Two strictly correlated electrons in a double dot

In continuous three-dimensional space, the density ρ is a sum of normalized Gaussians ∝ exp(−a|r − R|²) with centres R on the z axis: weight 1 with a = 1 at z = 0 and weight 1 with a = 1 at z = 2.5. At distance d the two electrons repel with 1/d. V is the least mean repulsion of any plan, a joint distribution of their positions with density ρ.

Bounds on V are rounded outwards (lower ones down, upper ones up). Percentages come from the printed numbers.

Let s be the distance from the z axis. Each electron has ⟨z⟩ = 1.25, a variance of 2.0625 in z, and ⟨s²⟩ = 1.0000. The mean d² is at most 4(2.0625 + 1.0000), which would need a fixed centre of mass. As 1/d is falling and convex in d², V ≥ 0.2857, which misses by 6.7% of V (in percentages, the best upper bound below stands for V). Independent electrons would repel by 0.596 (uncertified).

Putting them on opposite sides of the axis keeps ρ and maximizes d² = (z − z′)² + (s + s′)², which leaves a transport problem in the half-plane of (z, s). On a mesh, a plan that pairs cells gives an upper bound. A bilinear Kantorovich potential with u(r) + u(r′) ≤ 1/d everywhere gives V ≥ ∫ρu. Both allow for the curvature of 1/d, at most 2/d³, inside the cells, and for the density beyond the mesh.
cells | V ≥ | V ≤ | gap/V | time
18×6 | 0.274 | 0.310 | 12% | 0.2 s
30×10 | 0.2999 | 0.3073 | 2.4% | 0.4 s
48×16 | 0.30440 | 0.30650 | 0.69% | 2 s
72×24 | 0.30545 | 0.30624 | 0.26% | 18 s
108×36 | 0.30579 | 0.30612 | 0.11% | 200 s

Moving the dots, with their shapes fixed (72×24 cells):
centres | V ≥ | V ≤
0, 0.625 | 0.4292 | 0.4308
0, 1.25 | 0.3940 | 0.3954
0, 3.75 | 0.2338 | 0.2343

The rest is uncertified, from the finest mesh. For an electron at a given z, the table has the density per unit length, the mean number to its left, its partner's mean position and distance, u on and off the axis, and half the Hartree potential on the axis, which an independent partner would give. Only the potentials' slopes are comparable.
z | per length | number to the left | partner's z | distance | u, s = 0 | u, s = 0.9 | ½v_H
−1 | 0.21 | 0.08 | 2.0 | 3.4 | 0.099 | 0.082 | 0.56
−0.5 | 0.44 | 0.24 | 2.4 | 3.3 | 0.143 | 0.122 | 0.69
0 | 0.57 | 0.50 | 2.7 | 3.3 | 0.187 | 0.162 | 0.76
0.5 | 0.45 | 0.76 | 2.8 | 3.2 | 0.231 | 0.198 | 0.77
1 | 0.27 | 0.94 | 2.7 | 3.2 | 0.273 | 0.228 | 0.74
1.5 | 0.27 | 1.06 | −0.2 | 3.2 | 0.272 | 0.228 | 0.74
2 | 0.45 | 1.24 | −0.3 | 3.2 | 0.230 | 0.198 | 0.77
2.5 | 0.57 | 1.50 | −0.2 | 3.3 | 0.187 | 0.162 | 0.76
3 | 0.44 | 1.76 | 0.1 | 3.3 | 0.142 | 0.122 | 0.69
3.5 | 0.21 | 1.92 | 0.5 | 3.4 | 0.098 | 0.082 | 0.56

The plan has a correlation coefficient of −0.71 along the axis and −0.84 across it. Its mean d² is 10.72, against the limit of 12.3, and d has mean 3.272 and spread 0.12. With 1.00 electrons below z = 1.25, both lie on one side of it with probability 0.001; the least possible is 0, and independence gives 0.50.